Sturmian bounds for H₈⁷⁺ as a piece of the square lattice

Nuclei 1–8, each of charge 1, are fixed in the xy plane at (0,1), (1,0), (1,1), (1,2), (2,0), (2,2), (3,0) and (3,2), in units of 1.2. An electron in ℝ³, at distances r₁, …, r₈ from them, has H = −½Δ − 1/r₁ − … − 1/r₈ in atomic units. We enclose its ground energy E.

Bounds are rounded outwards (lower ones down, upper ones up), and the ratios Mv/v up for E's lower bound and down for its upper one. Gaps and percentages of −E come from the printed bounds.

The point group C₂v makes the sites within {2,4}, {5,6} and {7,8} equivalent. The table gives the distances Rᵢⱼ, the potential of the other charges Zⱼ, and ⟨H⟩ (rounded up) in each nucleus's own 1s orbital. Distances, overlaps and matrices are shown rounded, but used unrounded.
site | to 1 | to 2 | to 3 | to 4 | to 5 | to 6 | to 7 | to 8 | Σ Zⱼ/Rᵢⱼ | 1s energy
1 | 0 | 1.70 | 1.2 | 1.70 | 2.68 | 2.68 | 3.79 | 3.79 | 3.28 | −3.49
2 | 1.70 | 0 | 1.2 | 2.4 | 1.2 | 2.68 | 2.4 | 3.39 | 3.76 | −3.83
3 | 1.2 | 1.2 | 0 | 1.2 | 1.70 | 1.70 | 2.68 | 2.68 | 4.42 | −4.30
5 | 2.68 | 1.2 | 1.70 | 2.68 | 0 | 2.4 | 1.2 | 2.68 | 3.79 | −3.87
7 | 3.79 | 2.4 | 2.68 | 3.39 | 1.2 | 2.68 | 0 | 2.4 | 2.97 | −3.26
Site 3 gives E ≤ −4.30, and merging all 8 units of charge gives E ≥ −32.

In the inner product of −½Δ + k²/2, k/rᵢ = Σₙ Pᵢₙ/n, where Pᵢₙ projects on the n² Sturmians of shell n about site i (hydrogen orbitals, all with exponent k). So H ≥ −k²/2 exactly when K = Σ ZᵢPᵢₙ/n is at most k (Birman–Schwinger). Past shell N, replacing 1/n by 1/(N+1) raises K and gives a lower bound on E, while replacing it by 0 gives an upper bound. As Σₙ Pᵢₙ = 1, either leaves a finite matrix.

For N = 1, K ≤ 4 + ½Σ ZᵢPᵢ₁, and that sum's nonzero eigenvalues are those of Mᵢⱼ = S(Rᵢⱼ)Zⱼ, with the overlap S(R) = (1+kR)e^(−kR). For a positive v, the top one lies between the least and greatest (Mv)ᵢ/vᵢ (Collatz–Wielandt). At k = 4.6, S(1.2) = 0.026, S(1.70) = 0.0036 and the rest are under 0.0005. Here are M, with its columns summed over equivalent sites, and a v:
M | 1 | 2,4 | 3 | 5,6 | 7,8 | v | Mv/v
1 | 1 | 0.007 | 0.026 | <0.001 | <0.001 | 1 | 1.034
2 | 0.004 | 1.000 | 0.026 | 0.026 | <0.001 | 1 | 1.057
3 | 0.026 | 0.052 | 1 | 0.007 | <0.001 | 1 | 1.086
5 | <0.001 | 0.026 | 0.004 | 1.000 | 0.026 | 1 | 1.057
7 | <0.001 | <0.001 | <0.001 | 0.026 | 1.000 | 1 | 1.027
So K ≤ 4 + 1.086/2 ≤ 4.6, and E ≥ −10.58.
For the upper bound, K ≥ Σ ZᵢPᵢ₁. At k = 1.9, S(1.2) = 0.335, S(1.70) = 0.168, S(2.4) = 0.058, S(2.68) = 0.037, S(3.39) = 0.012 and S(3.79) = 0.0061. Here are M, with its columns summed over equivalent sites, and a v:
M | 1 | 2,4 | 3 | 5,6 | 7,8 | v | Mv/v
1 | 1 | 0.336 | 0.335 | 0.074 | 0.012 | 2 | 1.919
2 | 0.168 | 1.058 | 0.335 | 0.373 | 0.070 | 2 | 2.137
3 | 0.335 | 0.671 | 1 | 0.336 | 0.074 | 3 | 1.919
5 | 0.037 | 0.373 | 0.168 | 1.058 | 0.373 | 2 | 1.906
7 | 0.006 | 0.070 | 0.037 | 0.373 | 1.058 | 1 | 2.067
So K reaches 1.906 ≥ 1.9, and E ≤ −1.805.

More shells, with k tuned, give these bounds in interval arithmetic. Only functions invariant under C₂v are needed, as the ground state is positive.
N | functions | tail 8/(N+1) | lower | upper | gap/(−E) | time
1 | 5 | 4 | −10.3 | −1.8 | 177% | 40 ms
2 | 18 | 8/3 | −6.19 | −2.89 | 69% | 30 ms
3 | 44 | 2 | −5.19 | −3.74 | 30% | 40 ms
4 | 86 | 8/5 | −4.92 | −4.31 | 13% | 50 ms
6 | 236 | 8/7 | −4.815 | −4.721 | 2.0% | 0.1 s
8 | 500 | 8/9 | −4.802 | −4.775 | 0.56% | 0.3 s
12 | 1498 | 8/13 | −4.7960 | −4.7892 | 0.14% | 3.3 s
13 | 1869 | 4/7 | −4.7956 | −4.7901 | 0.11% | 4.0 s
From N = 8 to 13 the gap falls like N^−3.3. The upper bound passes site 3's −4.30 by N = 4. An uncertified Ritz calculation in 380 Gaussians gives −4.7935.

A cut only misprices the weight beyond it. Here, uncertified, are the N = 13 trial state's weights ⟨Pᵢₙ⟩ in percent, the Gaussians' ⟨1/rᵢ⟩ = −∂E/∂Zᵢ, and the same derivative of the N = 2 lower bound.
site | n=1 | 2 | 3 | 4 | 5 | 6 | 7 | n>7 | ⟨1/rᵢ⟩ | at N=2
1 | 6.1 | 20.3 | 35.1 | 26.0 | 8.2 | 2.1 | 0.8 | 1.4 | 0.688 | 1.26
2 | 13.3 | 27.8 | 31.4 | 18.0 | 5.9 | 1.9 | 0.6 | 1.1 | 0.822 | 1.39
3 | 41.8 | 37.0 | 15.6 | 3.9 | 0.8 | 0.4 | 0.1 | 0.4 | 1.25 | 1.87
5 | 8.1 | 18.1 | 28.7 | 26.8 | 12.8 | 3.0 | 1.0 | 1.5 | 0.688 | 1.17
7 | 0.7 | 3.5 | 11.2 | 22.5 | 28.1 | 20.3 | 7.6 | 6.1 | 0.421 | 0.993
So ⟨−½Δ⟩ ≈ −4.793 + 0.688 + 2×0.822 + 1.25 + 2×0.688 + 2×0.421 ≈ 1.0. Cutting only some sites from 8 shells to 2 drops the lower bound from −4.802 to −5.346 for {7,8} (11% of −E), −5.029 for {5,6} (4.7%), −4.935 for {2,4} (2.8%), −4.895 for {1} (1.9%) and −4.817 for {3} (0.31%).

Taking one nucleus away, with the others fixed, releases its repulsion less the rise in E:
removed | N | new E | repulsion lost | net energy released
1 | 11 | [−4.1936, −4.1861] | [3.2842, 3.2843] | [2.674, 2.688]
2 | 8 | [−4.129, −4.105] | [3.7565, 3.7566] | [3.065, 3.096]
3 | 11 | [−3.8057, −3.7976] | [4.4238, 4.4239] | [3.425, 3.440]
5 | 8 | [−4.214, −4.189] | [3.7906, 3.7907] | [3.184, 3.215]
7 | 8 | [−4.401, −4.381] | [2.9701, 2.9702] | [2.555, 2.582]
Losing nucleus 3 provably releases most among these.